A Schur complement for Rydberg atoms with blockade on the complete bipartite graph of 3 + 4 sites

The bonds ⟨ij⟩ are 1–4, 1–5, 1–6, 1–7, 2–4, 2–5, 2–6, 2–7, 3–4, 3–5, 3–6, 3–7. Each atom is 0 or 1 (excited, at energy δ), and bonded atoms are never both excited. Each allowed flip has amplitude −g. Enclose the lowest eigenvalue E₀ for
  (a) g = 3; δ = −4
  (b) g = 1 on sites 1, 2, 3 and 3 elsewhere; δ = 2 on sites 1, 2, 3 and −4 elsewhere
  (c) g = 3 on sites 1, 2, 3 and 2 elsewhere; δ = 1 on sites 1, 2, 3 and 2 elsewhere

Bounds, including intermediate ones, are rounded outwards (lower ones down, upper ones up). Percentages come from the rounded numbers as printed.

(a) No off-diagonal element is positive, so by Perron–Frobenius some ground state is nonnegative and has every symmetry. Up to the site permutations (4 5 6 7), (1 2), (1 3) and (4 5), the amplitudes (with their weights) are ψ₁ on 0000000 (1), ψ₂ on 1000000 (3), ψ₃ on 0001000 (4), ψ₄ on 1100000 (3), ψ₅ on 0001100 (6), ψ₆ on 1110000 (1), ψ₇ on 0001110 (4), ψ₈ on 0001111 (1). The weight w counts the configurations that share an amplitude. H is symmetric for the squared norm Σ wψ², and ⟨H⟩ = Σ wψ(Hψ)/Σ wψ². On the amplitudes, H acts as
  (Hψ)₁ = −9ψ₂ − 12ψ₃
  (Hψ)₂ = −3ψ₁ − 4ψ₂ − 6ψ₄
  (Hψ)₃ = −3ψ₁ − 4ψ₃ − 9ψ₅
  (Hψ)₄ = −6ψ₂ − 8ψ₄ − 3ψ₆
  (Hψ)₅ = −6ψ₃ − 8ψ₅ − 6ψ₇
  (Hψ)₆ = −9ψ₄ − 12ψ₆
  (Hψ)₇ = −9ψ₅ − 12ψ₇ − 3ψ₈
  (Hψ)₈ = −12ψ₇ − 16ψ₈

Single out ψ₈, which has the lowest diagonal entry. Call its index a, and write Hₐₖ for the coefficient of ψₖ in (Hψ)ₐ. The block Q of the other amplitudes has no positive off-diagonal element. So for any positive vector u, it exceeds the diagonal matrix of the ratios dₖ = (Qu)ₖ/uₖ by a sum of squares. Eliminating those amplitudes then proves H ≥ E, if E is below every dₖ and Σₖ HₐₖHₖₐ/(dₖ − E) ≤ Hₐₐ − E. With u = (1, …, 1) the ratios are −21, −13, −16, −17, −20, −21, −21, and E = −25.03 passes:
  36/(−21 + 25.03) ≤ 8.9331 ≤ −16 + 25.03 = 9.03.

With u = (2, 1, 2, 1, 3, 1, 5) the ratios are −33/2, −16, −41/2, −17, −22, −21, −87/5, and E = −22.75 passes:
  36/(−87/5 + 22.75) ≤ 6.7290 ≤ −16 + 22.75 = 6.75.

For an upper bound, ψ = (2, 0, 3, 0, 6, 0, 11, 20) has Hψ = (−36, −6, −72, 0, −132, 0, −246, −452) and ⟨H⟩ = (−72 − 864 − 4752 − 10824 − 9040)/(4 + 36 + 216 + 484 + 400) = −6388/285 ≤ −22.4140. Second-order perturbation theory, Hₐₐ − Σₖ HₐₖHₖₐ/(Hₖₖ − Hₐₐ), gives −16 − 9 = −25, provably too low.

Hence −22.75 ≤ E₀ ≤ −22.4140, a gap of 5.2% of the trial energy's depth below the best unsymmetrized configuration (at −16). Numerically (uncertified) E₀ ≈ −22.4269, so the lower bound has 96% of the slack.

(b) Now
  (Hψ)₁ = −3ψ₂ − 12ψ₃
  (Hψ)₂ = −ψ₁ + 2ψ₂ − 2ψ₄
  (Hψ)₃ = −3ψ₁ − 4ψ₃ − 9ψ₅
  (Hψ)₄ = −2ψ₂ + 4ψ₄ − ψ₆
  (Hψ)₅ = −6ψ₃ − 8ψ₅ − 6ψ₇
  (Hψ)₆ = −3ψ₄ + 6ψ₆
  (Hψ)₇ = −9ψ₅ − 12ψ₇ − 3ψ₈
  (Hψ)₈ = −12ψ₇ − 16ψ₈

Single out ψ₈. With u = (1, …, 1) the ratios are −15, −1, −16, 1, −20, 3, −21, and E = −25.03 passes:
  36/(−21 + 25.03) ≤ 8.9331 ≤ −16 + 25.03 = 9.03.

With u = (2, 1, 2, 1, 3, 1, 5) the ratios are −27/2, −2, −41/2, 1, −22, 3, −87/5, and E = −22.75 passes:
  36/(−87/5 + 22.75) ≤ 6.7290 ≤ −16 + 22.75 = 6.75.

For an upper bound, ψ = (2, 0, 3, 0, 6, 0, 11, 20) has Hψ = (−36, −2, −72, 0, −132, 0, −246, −452) and ⟨H⟩ = (−72 − 864 − 4752 − 10824 − 9040)/(4 + 36 + 216 + 484 + 400) = −6388/285 ≤ −22.4140. Second-order perturbation theory gives −16 − 9 = −25, provably too low.

Hence −22.75 ≤ E₀ ≤ −22.4140, a gap of 5.2% of the trial energy's depth below the best unsymmetrized configuration (at −16). Numerically E₀ ≈ −22.4225, so the lower bound has 97% of the slack.

(c) Now
  (Hψ)₁ = −9ψ₂ − 8ψ₃
  (Hψ)₂ = −3ψ₁ + ψ₂ − 6ψ₄
  (Hψ)₃ = −2ψ₁ + 2ψ₃ − 6ψ₅
  (Hψ)₄ = −6ψ₂ + 2ψ₄ − 3ψ₆
  (Hψ)₅ = −4ψ₃ + 4ψ₅ − 4ψ₇
  (Hψ)₆ = −9ψ₄ + 3ψ₆
  (Hψ)₇ = −6ψ₅ + 6ψ₇ − 2ψ₈
  (Hψ)₈ = −8ψ₇ + 8ψ₈

Single out ψ₁. With u = (1, …, 1) the ratios are −5, −4, −7, −4, −6, −2, 0, and E = −9.33 passes:
  27/(−5 + 9.33) + 16/(−4 + 9.33) ≤ 9.2375 ≤ 9.33.

For an upper bound, ψ = (19, 13, 5, 10, 2, 8, 1, 0) has Hψ = (−157, −104, −40, −82, −16, −66, −6, −8) and ⟨H⟩ = (−2983 − 4056 − 800 − 2460 − 192 − 528 − 24)/(361 + 507 + 100 + 300 + 24 + 64 + 4) ≤ −8.1198. Second-order perturbation theory gives −27 − 8 = −35, provably too low.

Hence −9.33 ≤ E₀ ≤ −8.1198, a gap of 15% of the trial energy's depth below the best unsymmetrized configuration (at 0). Numerically E₀ ≈ −8.1243, so the lower bound has over 99% of the slack.